Which occupied and virtual blocks of T1 and T2 matter: 10 electrons in 8 orbitals of [CH₂=N···H···SH]⁻ with H1 1.42 Å from N and 1.44 Å from S

The reacting complex [CH₂=N···H···SH]⁻, with H1 1.42 Å from N and 1.44 Å from S, in a straight line. Bond lengths in Å: N–C 1.25; C–H4 1.10. We keep 10 electrons in 8 localized RHF/6-31G* orbitals, and freeze the other 24. Filled in the mean field: 1 = σ(C–H4), 2 = σ(H1–S), 3 = sp(N), 4 = σ(H1–N), 5 = π(N–C). Empty: 6 = π*(N–C), 7 = σ*(N–H1–S), 8 = σ*(C–H4).

H = Σ h_pq E_pq + ½ Σ (pq|rs)(E_pq E_rs − δ_qr E_ps), where E_pq = a_p†a_q + b_p†b_q, and a and b annihilate up and down electrons. Our bounds are for this finite model, defined by these rounded integrals, with h_pq = h_qp, (pq|rs) = (qp|rs) = (rs|pq) and all others zero. Repulsion integrals under 15 were replaced by their mean field. All energies are in millihartree.
h11 = −3313, h22 = −2861, h33 = −3898, h44 = −3986, h55 = −3524, h66 = −3424, h77 = −2701, h88 = −2535, h13 = 54, h14 = −50, h18 = −321, h23 = −2, h24 = −183, h27 = 448, h34 = −187, h37 = −90, h38 = −62, h47 = −410, h48 = 117, h56 = −406, h78 = 33
(11|11) = 691, (11|22) = 180, (11|33) = 247, (11|44) = 276, (11|55) = 373, (11|66) = 386, (11|77) = 212, (11|88) = 631, (22|22) = 589, (22|33) = 231, (22|44) = 317, (22|55) = 208, (22|66) = 215, (22|77) = 490, (22|88) = 182, (33|33) = 737, (33|44) = 534, (33|55) = 439, (33|66) = 506, (33|77) = 361, (33|88) = 281, (44|44) = 658, (44|55) = 431, (44|66) = 478, (44|77) = 481, (44|88) = 299, (55|55) = 486, (55|66) = 501, (55|77) = 294, (55|88) = 390, (66|66) = 552, (66|77) = 320, (66|88) = 406, (77|77) = 577, (77|88) = 222, (88|88) = 627
(15|15) = 18, (16|16) = 23, (18|18) = 152, (24|24) = 16, (27|27) = 101, (34|34) = 48, (35|35) = 30, (36|36) = 53, (37|37) = 17, (38|38) = 16, (45|45) = 20, (46|46) = 26, (47|47) = 106, (56|56) = 149, (68|68) = 18
(11|27) = −26, (11|34) = −16, (11|38) = −36, (11|47) = 27, (11|48) = 33, (11|56) = −102, (22|23) = −16, (22|24) = 28, (22|34) = 22, (22|47) = −84, (22|48) = −16, (22|56) = 31, (33|18) = 41, (33|27) = −64, (33|37) = 27, (33|38) = 68, (33|47) = 127, (33|48) = −41, (33|56) = 156, (33|78) = −22, (44|18) = 40, (44|27) = −100, (44|34) = 46, (44|37) = 32, (44|38) = 25, (44|47) = 99, (44|48) = −55, (44|56) = 129, (44|78) = −24, (55|18) = 79, (55|27) = −48, (55|47) = 83, (55|56) = 16, (66|18) = 86, (66|27) = −55, (66|37) = 16, (66|38) = 20, (66|47) = 105, (66|48) = −18, (66|56) = 45, (66|78) = −18, (77|18) = 17, (77|24) = 46, (77|27) = −96, (77|34) = 38, (77|37) = 18, (77|47) = −49, (77|48) = −34, (77|56) = 77, (88|27) = −28, (88|34) = −18, (88|38) = −30, (88|47) = 38, (88|48) = 31, (88|56) = −91
(13|18) = −15, (14|18) = 15, (15|16) = −20, (15|68) = −15, (16|68) = 18, (18|56) = −33, (24|27) = −31, (24|47) = −28, (27|56) = −18, (34|37) = 25, (34|56) = 18, (35|36) = 38, (36|46) = 19, (37|56) = 15, (38|56) = 28, (45|46) = 21, (47|56) = 44, (48|56) = −31

We want the energy E of the lowest singlet to within 3, using only some blocks of the three-index conditions. A block takes each factor from one class of the mean field's orbitals: occupied (o), {1,2,3,4,5}; virtual (v), {6,7,8}. The variational 2-RDM (two-electron reduced density matrix) lower bound, or bootstrap, is a semidefinite program. Its unknowns are the one- and two-body moments (expectation values), and it minimizes ⟨H⟩ under conditions that the true state meets. The moments that it finds, the minimizer, need not be those of any state. They can be taken real, and averaged over spin rotations and the changes of orbitals' signs that leave H unchanged. We start with the sum rules ⟨N⟩ = 10, ⟨E_pq N⟩ = 10⟨E_pq⟩ and ⟨S²⟩ = 0, and with ⟨O†O⟩ ≥ 0 for every O that removes two electrons (the P condition), adds two (Q) or moves one (G). At each step we try further conditions, shortlist them, and from that list keep the cheapest that meets the target, or else the cheapest that gains at least two thirds as much as the best. A new block can be a matrix of its own, or share one with other blocks, which adds the entries between them. If it joins the last matrix that we kept, we count only the rise in cost.

For orbital 1, say, α1 = a1†a1, β1 = b1†b1, α1′ = 1 − α1, n1 = E11, m1 = 2 − n1, and d1 projects on double occupation. A configuration lists the number of electrons in each orbital. The upper bound comes from a truncated configuration-interaction (CI) trial state, here CISD (up to two electrons moved from 22222000), at −19389.17. Its main configurations, with their weights rounded down, are 22222000 94.8%, 22220200 2.7%, 02222002 0.62%, 22202020 0.37%, 20222020 0.29%, 22211110 0.25%. We build several such states with the help of full CI, which is affordable here, and pick one with a small error. Full CI also guides the search, by showing how much is left to gain. Numbers are computed in floating point unless they are called proved. Proved bounds are rounded outwards. Unproved energies and gains can be off by 1 in their last digit, as we round them so that they add up. Working uses the printed numbers, an expectation value given without working uses the unrounded moments, and a 0 may be a small number rounded.

Step 1. P, Q and G give −19399.86, which leaves a gap of 10.69. We show a few of the moments, rounded, in units of 10⁻⁴. We mostly pick ones that differ a lot from the trial state's, or that a test below depends on.
moment | meaning | trial state | minimizer
m1m3 | holes in σ(C–H4) times holes in sp(N) | 0 | 110
m1n6 | holes in σ(C–H4) times electrons in π*(N–C) | 15 | 346
m1n8 | holes in σ(C–H4) times electrons in σ*(C–H4) | 260 | 374
n6n7 | electrons in π*(N–C) times electrons in σ*(N–H1–S) | 34 | 377
E31² | a pair from σ(C–H4) to sp(N) | 17 | 54
E81² | a pair from σ(C–H4) to σ*(C–H4) | −1534 | −1811
E84E65 | electrons from σ(H1–N) to σ*(C–H4) and from π(N–C) to π*(N–C) | 808 | 1488
Against the trial state, the minimizer changes the terms of H that move no electrons by +18.0. Among the others, it saves most on moving two electrons from σ(H1–N) and π(N–C) to π*(N–C) and σ*(C–H4) (−4.2), then a pair from σ(C–H4) to σ*(C–H4) (−4.2), then a pair from σ(H1–N) to σ*(N–H1–S) (−3.8).
With K = n6 + n7 + n8 electrons excited, ⟨K(K − 1)⟩/⟨K⟩ would be 1 for double excitations alone. It is 0.99 in the trial state and 2.16 in the minimizer, whose excitations come in larger bunches.

To find the numbered tests, we scan thousands of simple three-index inequalities at the minimizer, and pick a few that it breaks, favouring short ones with a large estimated gain.

Erdahl's T2 condition is ⟨O†O + OO†⟩ ≥ 0 for any sum O of products of a creator followed by two annihilators. The three-body terms cancel.
(1) This tests the amplitude for moving a pair from σ(C–H4) to σ*(C–H4) with the T2 operators u = b3†a1a8, v = b1†a3a8 and w = b8†a1a3, writing (u,v) for ⟨u†v + vu†⟩.
(u,u) = ⟨α1β3′α8 + α1′β3α8′⟩ = ⟨α1′ − α1′β3′ − α1′α8 + β3′α8⟩ = 97 − 27 − 96 + 15 = −11, which is already impossible
(v,v) = ⟨β1′α3α8 + β1α3′α8′⟩ = ⟨α3′ − β1′α3′ + β1′α8 − α3′α8⟩ = 51 − 27 + 92 − 28 = 88
(w,w) = ⟨α1α3β8′ + α1′α3′β8⟩ = ⟨1 − α1′ − α3′ − β8 + α1′α3′ + α1′β8 + α3′β8⟩ = 10000 − 97 − 51 − 111 + 28 + 92 + 15 = 9876
(u,v) = ⟨−a3†b3†b1a1⟩ = −27
(u,w) = ⟨−a8†b8†b3a3⟩ = 141
(v,w) = ⟨a8†b8†b1a1⟩ = −905
For O = 20u + 12v + w, (O,O) = 400(−11) + 144(88) + 9876 + 480(−27) + 40(141) + 24(−905) = −10892, which is impossible. The trial state gives 1763.

T1 is like T2, but for products of three annihilators.
(2) This tests the amplitude for moving a pair from π(N–C) to π*(N–C) with the T1 operators u = a1a6b6, v = a1a8b8 and w = a1a5b5.
(u,u) = ⟨α1α6β6 + α1′α6′β6′⟩ = ⟨α1′ − α1′α6 − α1′β6 + α6β6⟩ = 275
(v,v) = ⟨α1α8β8 + α1′α8′β8′⟩ = ⟨α1′ − α1′α8 − α1′β8 + α8β8⟩ = 0
(w,w) = ⟨α1α5β5 + α1′α5′β5′⟩ = ⟨1 − α1′ − α5′ − β5′ + α1′α5′ + α1′β5′ + α5′β5′⟩ = 9580
(u,v) = ⟨a8†b8†b6a6⟩ = 12
(u,w) = ⟨a6†b6†b5a5⟩ = −1686
(v,w) = ⟨a8†b8†b5a5⟩ = 119
For O = 5u − 4v + w, (O,O) = 25(275) + 16(0) + 9580 − 40(12) + 10(−1686) − 8(119) = −1837, which is impossible. The trial state gives 1923.

A condition's cost is its number of Lagrange multipliers: one for an equation or inequality, and r(r + 1)/2 for each spin block with r rows, which makes 6304 for P, Q and G. Its least eigenvalue is that of its matrix at the current minimizer, in the moments' units, with a row for each distinct product of operators. Its gain is the rise in the bound when we add it and solve again.
condition | cost | least eigenvalue | gain
T1 on ooo | 875 | 9491 | 0.00
T1 on oov | 3315 | −22 | 0.39
T1 on ovv | 1155 | −27 | 0.29
T1 on vvv | 37 | 9492 | 0.00
T2 on o†oo | 9150 | −22 | 0.27
T2 on o†ov | 14175 | −28 | 1.66
T2 on o†vv | 1155 | 9467 | 0.00
T2 on v†oo | 3315 | 9467 | 0.00
T2 on v†ov | 5130 | −29 | 0.57
T2 on v†vv | 423 | −10 | 0.02
We keep T2 on o†ov, and the gap falls to 9.03.

Step 2.
moment | meaning | trial state | minimizer
d8 | σ*(C–H4) doubly occupied | 63 | 87
m1n6 | holes in σ(C–H4) times electrons in π*(N–C) | 15 | 317
n6n7 | electrons in π*(N–C) times electrons in σ*(N–H1–S) | 34 | 334
E81² | a pair from σ(C–H4) to σ*(C–H4) | −1534 | −1780
E83E48 | electrons from sp(N) to σ*(C–H4) and from σ*(C–H4) to σ(H1–N) | −35 | −74
⟨K(K − 1)⟩/⟨K⟩ is 2.14, against 0.99 in the trial state.

(3) This tests the amplitude for moving an electron from sp(N) to σ(H1–N) with the T2 operators u = b8†a4a8, v = b8†a1a8 and w = b8†a3a8.
(u,u) = ⟨α4α8β8′ + α4′α8′β8⟩ = ⟨α8 − α4′α8 + α4′β8 − α8β8⟩ = 110 − 64 + 49 − 87 = 8
(v,v) = ⟨α1α8β8′ + α1′α8′β8⟩ = ⟨α8 − α1′α8 + α1′β8 − α8β8⟩ = 110 − 91 + 86 − 87 = 18
(w,w) = ⟨α3α8β8′ + α3′α8′β8⟩ = ⟨α8 − α3′α8 + α3′β8 − α8β8⟩ = 110 − 32 + 22 − 87 = 13
(u,v) = ⟨a4†a1α8 − a4†a1β8⟩ = −4 − 6 = −10
(u,w) = ⟨a4†a3α8 − a4†a3β8⟩ = 25 − 13 = 12
(v,w) = ⟨a3†a1α8 − a3†a1β8⟩ = 2 − (−4) = 6
For O = 3u + 2v − 2w, (O,O) = 9(8) + 4(18) + 4(13) + 12(−10) − 12(12) − 8(6) = −116, which is impossible. The trial state gives 18.

(4) This tests the amplitude for moving an electron from σ(H1–N) to σ*(C–H4) with the T1 operators u = a1a6a8, v = a1a5a8 and w = a1a4a6.
(u,u) = ⟨α1α6α8 + α1′α6′α8′⟩ = ⟨α1′ − α1′α6 − α1′α8 + α6α8⟩ = 94 − 79 − 91 + 73 = −3, which is already impossible
(v,v) = ⟨α1α5α8 + α1′α5′α8′⟩ = ⟨α8 + α1′α5′ − α1′α8 − α5′α8⟩ = 110 + 47 − 91 − 53 = 13
(w,w) = ⟨α1α4α6 + α1′α4′α6′⟩ = ⟨α6 + α1′α4′ − α1′α6 − α4′α6⟩ = 430 + 50 − 79 − 72 = 329
(u,v) = ⟨−a6†a5α1′ + a6†a5α8⟩ = −1 + 5 = 4
(u,w) = ⟨a8†a4α1′ − a8†a4α6⟩ = −1 − 45 = −46
(v,w) = ⟨a5†a8†a6a4⟩ = 52
For O = 5u − 3v + w, (O,O) = 25(−3) + 9(13) + 329 − 30(4) + 10(−46) − 6(52) = −521, which is impossible. The trial state gives 281.

From here on we list a block on its own only if its least eigenvalue is negative, and among the six lowest for single blocks. We try only a few shared matrices: up to five that add a block to the last matrix that we kept and, from step 3, up to two that pair new blocks of the other type, T1 or T2. Where there are more to choose from, we compare their least eigenvalues, and favour low ones. We solve with 14 conditions, and list 10.
condition | cost | least eigenvalue | gain
T1 on oov | 3315 | −11 | 0.34
T1 on ovv | 1155 | −12 | 0.04
T2 on o†oo | 9150 | −11 | 0.11
T2 on v†ov | 5130 | −17 | 0.32
T2 on v†vv | 423 | −11 | 0.03
T2 on o†ov and o†oo in one matrix | 31650 | −17 | 1.01
T2 on o†ov and o†vv in one matrix | 9030 | −2.2 | 0.07
T2 on o†ov and v†oo in one matrix | 16815 | −79 | 2.05
T2 on o†ov and v†ov in one matrix | 22005 | −26 | 1.47
T2 on o†ov and v†vv in one matrix | 5148 | −25 | 0.71
We keep T2 on o†ov and v†oo in one matrix, and the gap falls to 6.98.

Step 3.
moment | meaning | trial state | minimizer
d8 | σ*(C–H4) doubly occupied | 63 | 76
n6 | electrons in π*(N–C) | 670 | 854
m4n8 | holes in σ(H1–N) times electrons in σ*(C–H4) | 20 | 130
n7n8 | electrons in σ*(N–H1–S) times electrons in σ*(C–H4) | 1 | 142
E65² | a pair from π(N–C) to π*(N–C) | −3227 | −3411
⟨K(K − 1)⟩/⟨K⟩ is 1.47, against 0.99 in the trial state.

(5) This tests the amplitude for moving an electron from sp(N) to σ(H1–N) with the T1 operators u = a1a4a8, v = a1a3a8 and w = a1a4a7.
(u,u) = ⟨α1α4α8 + α1′α4′α8′⟩ = ⟨α8 + α1′α4′ − α1′α8 − α4′α8⟩ = 107 + 20 − 83 − 42 = 2
(v,v) = ⟨α1α3α8 + α1′α3′α8′⟩ = ⟨α8 + α1′α3′ − α1′α8 − α3′α8⟩ = 107 + 7 − 83 − 20 = 11
(w,w) = ⟨α1α4α7 + α1′α4′α7′⟩ = ⟨α7 + α1′α4′ − α1′α7 − α4′α7⟩ = 116 + 20 − 19 − 82 = 35
(u,v) = ⟨−a4†a3α1′ + a4†a3α8⟩ = −6 + 21 = 15
(u,w) = ⟨a8†a7 − a8†a7α1′ − a8†a7α4′⟩ = 0 − 3 − (−21) = 18
(v,w) = ⟨a3†a8†a7a4⟩ = 5
For O = 3u − 2v − w, (O,O) = 9(2) + 4(11) + 35 − 12(15) − 6(18) + 4(5) = −171, which is impossible. The trial state gives 35.

(6) This tests the amplitude for moving an electron from sp(N) to σ(H1–N) with the T2 operators u = b7†a4a7, v = b8†a3a8 and w = b8†a4a8.
(u,u) = ⟨α4α7β7′ + α4′α7′β7⟩ = ⟨α7 − α4′α7 + α4′β7 − α7β7⟩ = 116 − 82 + 62 − 94 = 2
(v,v) = ⟨α3α8β8′ + α3′α8′β8⟩ = ⟨α8 − α3′α8 + α3′β8 − α8β8⟩ = 107 − 20 + 7 − 76 = 18
(w,w) = ⟨α4α8β8′ + α4′α8′β8⟩ = ⟨α8 − α4′α8 + α4′β8 − α8β8⟩ = 107 − 42 + 23 − 76 = 12
(u,v) = 0
(u,w) = ⟨−a7†b8†b7a8⟩ = 9
(v,w) = ⟨a4†a3α8 − a4†a3β8⟩ = 21 − 6 = 15
For O = u + v − w, (O,O) = 2 + 18 + 12 + 2(0) − 2(9) − 2(15) = −16, which is impossible. The trial state gives 15.2.

We solve with 14 conditions, and list 10.
condition | cost | least eigenvalue | gain
T1 on oov | 3315 | −15 | 0.57
T1 on ovv | 1155 | −9.9 | 0.03
T2 on v†ov | 5130 | −17 | 0.37
T2 on v†vv | 423 | −0.35 | 0.00
T2 on o†ov, v†oo and o†oo in one matrix | 42525 | −17 | 1.44
T2 on o†ov, v†oo and o†vv in one matrix | 12855 | −5.6 | 0.26
T2 on o†ov, v†oo and v†ov in one matrix | 30105 | −22 | 1.57
T2 on o†ov, v†oo and v†vv in one matrix | 7443 | −28 | 1.96
T1 on oov and ovv in one matrix | 8295 | −23 | 1.28
T1 on oov and vvv in one matrix | 3982 | −16 | 0.60
The last addition has raised the gain of T1 on oov from 0.34 to 0.57. We keep T2 on o†ov, v†oo and v†vv in one matrix, and the gap falls to 5.02.

Step 4.
moment | meaning | trial state | minimizer
m5 | holes in π(N–C) | 630 | 726
n6 | electrons in π*(N–C) | 670 | 796
m1n8 | holes in σ(C–H4) times electrons in σ*(C–H4) | 260 | 307
E65² | a pair from π(N–C) to π*(N–C) | −3227 | −3422
E65n8 | an electron from π(N–C) to π*(N–C), times electrons in σ*(C–H4) | 16 | 43
Against the trial state, the minimizer changes the terms of H that move no electrons by +12.9. Among the others, it saves most on moving a pair from π(N–C) to π*(N–C) (−2.9), then a pair from σ(C–H4) to σ*(C–H4) (−2.0), then a pair from σ(H1–N) to σ*(N–H1–S) (−1.9).
⟨K(K − 1)⟩/⟨K⟩ is 1.26, against 0.99 in the trial state.

(7) This tests the amplitude for moving an electron from π(N–C) to π*(N–C) with the T1 operators u = a1b5a8, v = a1b6a8 and w = a1a4b6.
(u,u) = ⟨α1β5α8 + α1′β5′α8′⟩ = ⟨α8 + α1′β5′ − α1′α8 − β5′α8⟩ = 107 + 13 − 80 − 25 = 15
(v,v) = ⟨α1β6α8 + α1′β6′α8′⟩ = ⟨α1′ − α1′β6 − α1′α8 + β6α8⟩ = 82 − 19 − 80 + 28 = 11
(w,w) = ⟨α1α4β6 + α1′α4′β6′⟩ = ⟨β6 + α1′α4′ − α1′β6 − α4′β6⟩ = 398 + 8 − 19 − 38 = 349
(u,v) = ⟨−b6†b5α1′ + b6†b5α8⟩ = −(−2) + 11 = 13
(u,w) = ⟨−a8†b5†b6a4⟩ = 43
(v,w) = ⟨a8†a4α1′ − a8†a4β6⟩ = −1 − 22 = −23
For O = 6u − 6v − w, (O,O) = 36(15) + 36(11) + 349 − 72(13) − 12(43) + 12(−23) = −443, which is impossible. The trial state gives 306.

We solve with 12 conditions, and list 6.
condition | cost | least eigenvalue | gain
T1 on oov | 3315 | −0.66 | 0.00
T2 on o†ov, v†oo, v†vv and o†oo in one matrix | 46350 | −15 | 1.03
T2 on o†ov, v†oo, v†vv and o†vv in one matrix | 14205 | −3.4 | 0.15
T2 on o†ov, v†oo, v†vv and v†ov in one matrix | 32940 | −20 | 0.96
T1 on oov and ovv in one matrix | 8295 | −17 | 0.35
T1 on ooo and ovv in one matrix | 3980 | −2.1 | 0.05
The last addition has cut the gain of T1 on oov from 0.57 to 0.00. We keep T2 on o†ov, v†oo, v†vv and v†ov in one matrix, and the gap falls to 4.06.

Step 5.
moment | meaning | trial state | minimizer
m4 | holes in σ(H1–N) | 133 | 175
m5 | holes in π(N–C) | 630 | 710
n6 | electrons in π*(N–C) | 670 | 767
E65² | a pair from π(N–C) to π*(N–C) | −3227 | −3407
E81² | a pair from σ(C–H4) to σ*(C–H4) | −1534 | −1656
⟨K(K − 1)⟩/⟨K⟩ is 1.14, against 0.99 in the trial state.

We solve with 10 conditions, and list 4.
condition | cost | least eigenvalue | gain
T2 on o†ov, v†oo, v†vv, v†ov and o†oo in one matrix | 59850 | −13 | 1.32
T2 on o†ov, v†oo, v†vv, v†ov and o†vv in one matrix | 18930 | −7.0 | 0.51
T1 on oov and ovv in one matrix | 8295 | −4.9 | 0.07
T1 on ooo and ovv in one matrix | 3980 | −0.10 | 0.00
We keep T2 on o†ov, v†oo, v†vv, v†ov and o†oo in one matrix, and the gap falls to 2.74.

T2′ extends T2 by letting each of its two squares add its own single annihilators, on any of the same orbitals, to O.
These five additions cost 131223, and meet the target. For comparison, P, Q and G would leave 6.21 with all of T1 at a cost of 15792, or 2.49 with all of T2′ at a cost of 164856.

For the conditions that we kept, the Lagrange multipliers write H as a constant plus terms with nonnegative expectation values (a sum-of-squares certificate, too long to print). Rounding them and the trial state, checking in exact arithmetic and rounding the result outwards proves −19391.91 ≤ E ≤ −19389.17.
Evaluating the certificate in the trial state shows where the remaining gap is, rounded so as to add up: 0.37 in Q, 0.05 in G and 2.32 in T2 on o†ov, v†oo, v†vv, v†ov and o†oo in one matrix. The other condition has under 0.01. Full CI gives −19391.43, so 2.26 of the gap is the trial state's own error.